Sharing out the kinetic energy in H₆⁵⁺ as a piece of the body-centred cubic lattice

Nuclei 1–6, each of charge 1, are fixed at (0,0,0), (0,2,0), (1,1,1), (2,0,0), (2,2,0) and (2,2,2), in units of 1.5/√3. An electron in ℝ³, at distances r₁, …, r₆ from them, has H = −½Δ − 1/r₁ − … − 1/r₆ in atomic units. How well do fragments of fewer than 6 nuclei bound its ground energy E from below?

Bounds are rounded outwards (lower ones down, upper ones up). Gaps, and the percentages of them closed, come from the printed bounds.

The point group Cs makes the sites within {2,4} equivalent. The distances are
site | to 1 | to 2 | to 3 | to 4 | to 5 | to 6
1 | 0 | 1.73 | 1.5 | 1.73 | 2.45 | 3
2 | 1.73 | 0 | 1.5 | 2.45 | 1.73 | 2.45
3 | 1.5 | 1.5 | 0 | 1.5 | 1.5 | 1.5
5 | 2.45 | 1.73 | 1.5 | 1.73 | 0 | 1.73
6 | 3 | 2.45 | 1.5 | 2.45 | 1.73 | 0

If H is an average of Hamiltonians with charges on fewer sites, E is at least the average of their ground energies, since H's ground state is a trial state for each of these fragments. If each fragment's weight is shared among its images under Cs, it's enough to match the total charges 1 on {1}, 2 on {2,4}, 1 on {3}, 1 on {5} and 1 on {6}. Single atoms do best with charge 6 each and the weights 1/6, 1/3, 1/6, 1/6 and 1/6, which gives E ≥ −18. For more sites, a search with linear programs picks weights, and charges in steps of 0.5. Beyond pairs it skips some sets of sites, favouring the most spread out. Pairs are certified in spheroidal coordinates, larger fragments by Birman–Schwinger.

With nearest-neighbour pairs:
−½Δ − 5/r₁ − 1/r₃ (sites 1.5 apart) ≥ −13.168, weight 1/5
−½Δ − 5/r₂ − 1/r₃ (sites 1.5 apart) ≥ −13.168, weight 2/5
−½Δ − 1/r₃ − 5/r₅ (sites 1.5 apart) ≥ −13.168, weight 1/5
−½Δ − 1/r₃ − 5/r₆ (sites 1.5 apart) ≥ −13.168, weight 1/5
The charges add up: (1/5)(5) = 1 on {1}; (2/5)(5) = 2 on {2,4}; (1/5)(1) + (2/5)(1) + (1/5)(1) + (1/5)(1) = 1 on {3}; (1/5)(5) = 1 on {5}; (1/5)(5) = 1 on {6}. So E ≥ −(1/5)(13.168) − (2/5)(13.168) − (1/5)(13.168) − (1/5)(13.168) ≥ −13.168.

With all pairs:
−½Δ − 3/r₁ − 3/r₆ (sites 3 apart) ≥ −5.511, weight 1/3
−½Δ − 3/r₂ − 3/r₄ (sites 2.45 apart) ≥ −5.764, weight 1/3
−½Δ − 3/r₃ − 3/r₅ (sites 1.5 apart) ≥ −6.806, weight 1/3
The charges add up: (1/3)(3) = 1 on {1}; (1/3)(6) = 2 on {2,4}; (1/3)(3) = 1 on {3}; (1/3)(3) = 1 on {5}; (1/3)(3) = 1 on {6}. So E ≥ −(1/3)(5.511) − (1/3)(5.764) − (1/3)(6.806) ≥ −6.027.

With triples:
−½Δ − 2/r₁ − 2/r₃ − 2/r₅ (sites 1.5, 2.45, 1.5 apart) ≥ −4.895, weight 1/2
−½Δ − 2/r₂ − 2/r₄ − 2/r₆ (sites 2.45, 2.45, 2.45 apart) ≥ −3.871, weight 1/2
The charges add up: (1/2)(2) = 1 on {1}; (1/2)(4) = 2 on {2,4}; (1/2)(2) = 1 on {3}; (1/2)(2) = 1 on {5}; (1/2)(2) = 1 on {6}. So E ≥ −(1/2)(4.895) − (1/2)(3.871) ≥ −4.383.

With quadruples:
−½Δ − 1.5/r₁ − 1.5/r₂ − 1.5/r₄ − 1.5/r₅ (sites 1.73, 1.73, 2.45, 2.45, 1.73, 1.73 apart) ≥ −3.991, weight 1/5
−½Δ − 1.5/r₁ − 1/r₃ − 1.5/r₅ − 1/r₆ (sites 1.5, 2.45, 3, 1.5, 1.5, 1.73 apart) ≥ −3.289, weight 2/5
−½Δ − 2/r₁ − 1.5/r₃ − 2/r₅ − 1.5/r₆ ≥ −5.113, weight 1/20
−½Δ − 2/r₂ − 1.5/r₃ − 2/r₄ − 1.5/r₆ (sites 1.5, 2.45, 2.45, 1.5, 1.5, 2.45 apart) ≥ −5.018, weight 7/20
The charges add up: (1/5)(1.5) + (2/5)(1.5) + (1/20)(2) = 1 on {1}; (1/5)(3) + (7/20)(4) = 2 on {2,4}; (2/5)(1) + (1/20)(1.5) + (7/20)(1.5) = 1 on {3}; (1/5)(1.5) + (2/5)(1.5) + (1/20)(2) = 1 on {5}; (2/5)(1) + (1/20)(1.5) + (7/20)(1.5) = 1 on {6}. So E ≥ −(1/5)(3.991) − (2/5)(3.289) − (1/20)(5.113) − (7/20)(5.018) ≥ −4.126.

All 6 nuclei together, with 10 Sturmian shells each, give −3.8528 ≤ E ≤ −3.8469 in 3.1 s. Gaps are measured from −3.8469.
fragments | site sets tried | lower | gap/(−E) | previous gap closed | added time
atoms | 5 | −18 | 368% | – | –
nearest-neighbour pairs | 4 | −13.168 | 242% | 34% | 0.4 s
all pairs | 11 | −6.027 | 57% | 77% | 0.3 s
triples | 9 | −4.383 | 14% | 75% | 5.1 s
quadruples | 7 | −4.126 | 7.3% | 48% | 15 s

By weight, the chosen pairs are 2.32 apart, against 1.93 over all 15 pairs. Searching again without one pair and its equivalents takes −6.027 to −6.112 for {1,6}, −6.112 for {2,4} and −6.112 for {3,5}. The pair bound lets each fragment choose its own state, with these uncertified moments:
state | ⟨−½Δ⟩ | ⟨1/r⟩ at 1 | ⟨1/r⟩ at 2,4 | ⟨1/r⟩ at 3 | ⟨1/r⟩ at 5 | ⟨1/r⟩ at 6
{1,6}, charges 3, 3 | 4.44 | 1.66 | – | – | – | 1.66
{2,4}, charges 3, 3 | 4.32 | – | 1.68 | – | – | –
{3,5}, charges 3, 3 | 3.93 | – | – | 1.79 | 1.79 | –
all 6 | 0.93 | 0.683 | 0.737 | 1.18 | 0.825 | 0.614
On average they pay 4.23 of kinetic energy for 10.3 of attraction, where the real state pays 0.93 for 4.8.

The nuclei repel by at least 8.186, so the −6.027 from all pairs, unlike the atoms' bound, puts this geometry above −0.5, the energy of hydrogen and 5 distant bare nuclei.